Extended Bose–Hubbard model on the sodalite net at filling 1/2

Each site of the infinite sodalite net (the corners and edges of space-filling truncated octahedra) holds any number of bosons, n = b†b. A site has 4 neighbours.
H = −Σ_⟨ij⟩ K_ij + (2/3) Σ_⟨ij⟩ n_i n_j + Σ u_i, with K_ij = b_i†b_j + h.c. and u = 2n(n − 1).
Bound e, the lowest energy per site at mean density ⟨n⟩ = 1/2.

Bounds and percentage ranges are rounded outwards (lower ends down, upper ends up). Gaps and other percentages come from the printed numbers.

Anderson's bound writes H as a sum of overlapping cluster Hamiltonians h, each at least its lowest level. A chemical potential handles the density: replacing u by v = u + n shifts e by 0.5. Each h conserves N = Σ n, so small N can be diagonalized (levels at or near the minimum are rounded down, to certified floors). For the tail of large N, h is bounded by a sum of one-site floors, since ±K_ij ≤ n_i + n_j, and n_i n_j ≥ 0.
A bond has h = −K₁₂ + (2/3)n₁n₂ + ¼(v₁ + v₂). On |1, 1⟩, |2, 0⟩ (symmetrized) it is [7/6, −2; −2, 3/2]. For N = 0…4 the lowest levels are 0, −0.7501, −0.674, 0.231, 1.964. For whole n the floor is 0.5n² − 1.25n ≥ n − 2.5 on each end, so h ≥ N − 5, which is at least 0 from N = 5 on. So e ≥ −0.5 + 2 × (−0.7501) ≥ −2.001.

For the star of bonds around a site, let h be 0.61u + 0.82n at the centre, plus the mean of 0.39u + 0.78n − 2K + (4/3)n n_centre over its 4 neighbours. For N = 0…6 the lowest levels are 0, −0.54, −0.7332, −0.7336, −0.587, −0.31, 0.091, and none is below 0.608 from there to N = 11. For whole n the floor is 1.22n² − 2.4n ≥ 0.47n − 1.65 on the centre and 0.195n² − 0.5n ≥ 0.47n − 1.16 on each of 4 tips, so h ≥ 0.47N − 6.29, which is at least −0.65 from N = 12 on. The stars add up to H with u replaced by u + 1.6n, so e ≥ −0.8 − 0.7336 ≥ −1.534.

Trial states bound e from above. The best Gutzwiller product of one-site states that was found has probabilities P(0), P(1), … ≈ 0.561, 0.381, 0.055, 0.003, <0.001, … with |⟨b⟩| = 0.69. From its unrounded amplitudes, on-site energy 0.2549, neighbours' interaction 0.3333 and hopping −1.902 give e ≤ −1.313. Products of clusters of 2 sites, holding 1/4 of the bonds, give −1.329. Those of 4 sites, holding 1/2 of the bonds, give −1.348.

In the table, a cluster's bonds first have equal weights within a class, each with its share of its ends. Then each u, n, K_ij and n_i n_j gets its own weight. The chemical potential is optimized for every entry. Sectors up to the listed N are certified one by one, on symmetric states, which hold the lowest level by Perron–Frobenius. A double star is a bond and every bond that touches it. Gaps from the reweighted bounds to −1.348 are relative to T = 1.89, the size of the hopping energy in the cluster product.
clusters | sites | N ≤ | states in the largest sector | e ≥ (equal) | e ≥ (reweighted) | gap | seconds
bonds | 2 | 24 | 13 | −2.001 | −2.001 | 35% | 0.06
4-rings | 4 | 10 | 47 | −1.642 | −1.642 | 16% | 0.04
stars | 5 | 13 | 194 | −1.539 | −1.534 | 9.8% | 0.2
double stars | 8 | 24 | 71785 | −1.508 | −1.480 | 7.0% | 33

Once averaged over the lattice's symmetries, a state has the same ⟨n⟩, ⟨u⟩ and ⟨K⟩ throughout each class, and reweighting exploits that. The optimum of the equally weighted double stars has these uncertified averages:
part | averages | its best share of the class's u or K
α: 2 sites of degree 4 | ⟨n⟩ = 0.50, ⟨u⟩ = 0.211 | 0.79
β: 6 sites of degree 1 | ⟨n⟩ = 0.50, ⟨u⟩ = 0.162 | 0.21
1 bond α–α | ⟨K⟩ = 0.87 | 0.50
6 bonds α–β | ⟨K⟩ = 0.98 | 0.50
After reweighting, ⟨u⟩ = 0.197 on sites and ⟨K⟩ = 0.96 on bonds. Leaving the weights of n, of u or of the bonds unoptimized gives −1.488, −1.491 or −1.505. With all weights free, also making equivalent sites agree on every P(n) up to n = 4 adds nothing visible. At the reweighted optimum (−1.480) the 8-site cluster has N = 4, and P(n) ≈ 0.548, 0.405, 0.046, 0.001, <0.001, … on a site of degree 4, against 0.557, 0.388, 0.053, 0.002, <0.001, … in the cluster product. Thus −1.480 ≤ e ≤ −1.348, and the Gutzwiller bound is too high by 1.8% to 8.9% of T.

With the hopping scaled by s, using reweighted stars:
s | e ≥ | Gutzwiller e ≤ | its largest |⟨b⟩|
1/4 | −0.135 | 0.020 | 0.61
1/2 | −0.578 | −0.391 | 0.66
3/4 | −1.050 | −0.843 | 0.68
5/4 | −2.023 | −1.792 | 0.69
3/2 | −2.515 | −2.277 | 0.70
2 | −3.505 | −3.256 | 0.70
As e is concave in s, the true hopping energy at s = 1 is at least (−3.505 + 1.348)/1 = −2.157 and at most (−1.348 + 0.135)/0.75 < −1.617.